Weighted cluster bounds for the Hubbard model on the Lieb ladder at n = 1

Spin-½ electrons move on an infinite one-dimensional lattice with sites A, B, C, D and E in each cell. Each cell's bonds, with the far end's cell offset in brackets, are of two types:
  α: A–C, B–D, C–A(1), D–B(1)
  β: A–E, B–E
Coordination numbers are 3 for A and B, and 2 for C, D and E.

  H = −Σ_bonds t T_ij + Σ_sites (U/2) q_i²,

with T_ij = Σ_σ (c†_iσ c_jσ + h.c.) and q_i = n_i − 1. Here t = 1 and U = 5. There is n = 1 electron per site, and e is the ground-state energy per site. How well do clusters of 2 to 8 sites, and stars, bound e from below?

Bounds are rounded outwards (lower ones down, upper ones up), and levels are rounded down unless marked “about”. Unless stated otherwise, gaps and percentages come from the printed numbers.

Single bonds. Sharing each site's terms equally among its bonds writes H as a sum of two-site operators h.
  α, 4 per cell (1 = A, 2 = C): h = −T_12 + (5/6) q_1² + 1.25 q_2². Its covalent and even ionic singlets form [[0, −2], [−2, 25/12]]. With N = 0 to 4 electrons the lowest levels are 25/12, 25/24 − (1/24)√601 ≥ 0.0201, 25/24 − (1/24)√2929 ≥ −1.2134, 25/24 − (1/24)√601 ≥ 0.0201 and 25/12.
  β, 2 per cell (1 = A, 2 = E): the same h as α.
The minima add, so e ≥ [4 × (−1.2134) + 2 × (−1.2134)]/5 ≥ −1.4561.

Stars. Give each site its own terms and half of each of its bonds. Its neighbours then enter through a single orbital 2, with hopping ½√(Σt²).
  A and B: Σt² = 3 × 1², so h = −√0.75 T_12 + 2.5 q_1², with lowest levels 2.5, 1.25 − 0.25√37 ≥ −0.2707, 1.25 − 0.25√73 ≥ −0.8861, 1.25 − 0.25√37 ≥ −0.2707 and 2.5 for N = 0 to 4.
  C and D: Σt² = 2 × 1², so h = −√0.5 T_12 + 2.5 q_1², with lowest levels 2.5, 1.25 − 0.25√33 ≥ −0.1862, 1.25 − 0.25√57 ≥ −0.6375, 1.25 − 0.25√33 ≥ −0.1862 and 2.5 for N = 0 to 4.
  E: Σt² = 2 × 1², so h = −√0.5 T_12 + 2.5 q_1², with lowest levels 2.5, 1.25 − 0.25√33 ≥ −0.1862, 1.25 − 0.25√57 ≥ −0.6375, 1.25 − 0.25√33 ≥ −0.1862 and 2.5 for N = 0 to 4.
So e ≥ [2 × (−0.8861) + 2 × (−0.6375) − 0.6375]/5 ≥ −0.7370.

Upper bounds come from trial states. Uncorrelated sites, filled at random so as to minimize just the on-site terms, have energy 0. A Hartree–Fock state (local spins up to 0.43, a net spin of 0.10 per site) gives e ≤ −0.4519. Matrix-product states of bond dimension 16, 40 and 100 give e ≤ −0.5259, −0.5324 and −0.5340, the last with Sᶻ = 1/2 per cell. A gap is the distance from a lower bound to −0.5340, relative to the energy 0.5340 gained over the uncorrelated sites.

Anderson's clusters. Averaging a ground state over the lattice's symmetries keeps its energy and gives equivalent terms equal means. The equivalent sites are A ~ B and C ~ D. So if a cluster operator h has the same total coefficient, for each type of term, as one cell of H, then 5e = ⟨h⟩, which is at least the lowest level λ of h over all sectors of particle number and Sᶻ. Particle–hole symmetry makes a chemical potential unnecessary. A cluster's means refer to the lowest state of h, or to a mixture if there are several. The table gives the lower bound on e when each total is shared equally, and when the shares are optimized. Sites are named by position, so B1 is site B of cell 1.
row | sites | shape | bonds | largest sector | equal weights | optimized | gap | seconds
(a) | A0 C0 E0 | path | 1α 1β | 9 | −0.9983 | −0.9983 | 87% | <0.1
(b) | A0 B0 C0 E0 | path | 1α 2β | 36 | −1.1860 | −0.9858 | 85% | <0.1
(c) | C0 A1 C1 E1 | star | 2α 1β | 36 | −0.7014 | −0.7014 | 31% | <0.1
(d) | A0 B0 C0 D0 E0 | path | 2α 2β | 100 | −0.9715 | −0.9715 | 82% | <0.1
(e) | C0 A1 B1 C1 E1 | tree | 2α 2β | 100 | −0.8332 | −0.6681 | 25% | <0.1
(f) | C0 D0 A1 B1 C1 E1 | tree | 3α 2β | 400 | −0.7583 | −0.6663 | 25% | 0.2
(g) | A0 C0 A1 B1 C1 E1 | tree | 3α 2β | 400 | −0.8226 | −0.6160 | 15% | 0.3
(h) | C0 D0 A1 B1 C1 D1 E1 | tree | 4α 2β | 1225 | −0.6525 | −0.6525 | 22% | 0.2
(i) | A0 C0 A1 B1 C1 E1 A2 | tree | 4α 2β | 1225 | −0.7561 | −0.5947 | 11% | 0.7
(j) | A0 B0 C0 D0 E0 A1 B1 E1 | 8-ring | 4α 4β | 4900 | −0.6938 | −0.6938 | 30% | 1
(k) | A0 C0 D0 A1 B1 C1 D1 E1 | tree | 5α 2β | 4900 | −0.6966 | −0.6009 | 13% | 7
With equal weights (b), (d), (e), (f), (g), (i), (j) and (k) each lose to some smaller cluster. Optimized, (g) with 6 sites beats every equal-weight row. At equal size, optimized (k) beats (j) despite having fewer bonds.

Number the sites as listed, from 1. Row (b) has bonds α 13, β 14 24. Its optimized weights round to
  h = −4 T_13 − 1.8 T_14 − 0.2 T_24 + 5.05 q_1² − 0.05 q_2² + 5 q_3² + 2.5 q_4².
With 0, 1, 2, … electrons the lowest levels are about 12.50, 3.23, −2.84, −4.929, −4.929, −4.929, −2.84, 3.23, 12.50. The proved minimum gives e ≥ −4.9287/5 ≥ −0.9858.

Row (f) has bonds α 13 24 35, β 36 46. Its optimized weights round to
  h = −3.92(T_13 + T_35)/2 − 0.08 T_24 − 1.65 T_36 − 0.35 T_46 + 5.14 q_3² − 0.14 q_4² + 4.71(q_1² + q_5²)/2 + 0.29 q_2² + 2.5 q_6².
The levels are about 12.50, 5.23, 0.65, −1.45, −3.03, −3.337, −3.331, −3.337, −3.03, −1.45, 0.65, 5.23, 12.50. The proved minimum gives e ≥ −3.3369/5 ≥ −0.6674. A separate certificate, not shown, has less rounded coefficients, and its own minimum over all particle numbers gives −0.6663.

Row (g) has bonds α 12 23 35, β 36 46. Its optimized weights round to
  h = −0.56 T_12 − 2.01 T_23 − 1.43 T_35 − 1.68 T_36 − 0.32 T_46 − 0.16 q_1² + 5.24 q_3² − 0.08 q_4² + 3.98 q_2² + 1.02 q_5² + 2.5 q_6².
The levels are about 12.50, 5.14, 0.28, −2.01, −3.02, −3.079, −3.080, −3.079, −3.02, −2.01, 0.28, 5.14, 12.50. The proved minimum gives e ≥ −3.0802/5 ≥ −0.6161. A separate certificate with less rounded coefficients gives −0.6160.

Row (i) has bonds α 12 23 35 57, β 36 46. In its certificate, h is the sum over rows of the coefficient times the average of the operators.
operators | equal share | mean at equal shares (uncertified) | optimized coefficient, rounded
T_ij on α bonds, total −4:
  T_12, T_57 | 1/2 | 1.29 | −0.77
  T_23, T_35 | 1/2 | 0.81 | −3.23
T_ij on β bonds, total −2:
  T_36 | 1/2 | 0.81 | −1.62
  T_46 | 1/2 | 1.29 | −0.38
q_i² on A and B, total 5:
  q_1², q_7² | 1/2 | 0.17 | 0.01
  q_3² | 1/4 | 0.26 | 4.99
  q_4² | 1/4 | 0.17 | 0
The terms that leave no choice add 5(q_2² + q_5²)/2 + 2.5 q_6².
The levels are about 12.50, 5.68, 1.37, −0.79, −2.62, −2.79, −2.969, −2.974, −2.969, −2.79, −2.62, −0.79, 1.37, 5.68, 12.50. The proved minimum gives e ≥ −2.9736/5 ≥ −0.5948. A separate certificate with less rounded coefficients gives −0.5947. Equal weights let ⟨T_46⟩ exceed ⟨T_36⟩ by 0.48, and the optimum brings both to about 0.89.

Reweighting (i) gains 0.1614, or 73% of its gap at equal weights. By the unrounded bounds of separate runs, reweighting only T_ij gives 26% of that gain and only q_i² gives 7%.

The gap 0.0607 of (i) splits among the terms of H by the difference of their uncertified means:
term | coefficient per site | mean in the bound | in the best trial state | part of the gap
T_ij on α bonds | −0.8 | 0.8907 | 0.7823 | 0.0867
T_ij on β bonds | −0.4 | 0.8908 | 0.7799 | 0.0444
q_i² on A and B | 1 | 0.2269 | 0.1932 | −0.0337
q_i² on C and D | 1 | 0.1649 | 0.1407 | −0.0242
q_i² on E | 0.5 | 0.1649 | 0.1397 | −0.0126
These approximate parts add up to 0.0606.

Result: −0.5947 ≤ e ≤ −0.5340, a gap of 11%. The lower bound comes from the separate certificate for row (i). The best mean-field energy found, −0.4519, is too high by 0.0821 to 0.1428.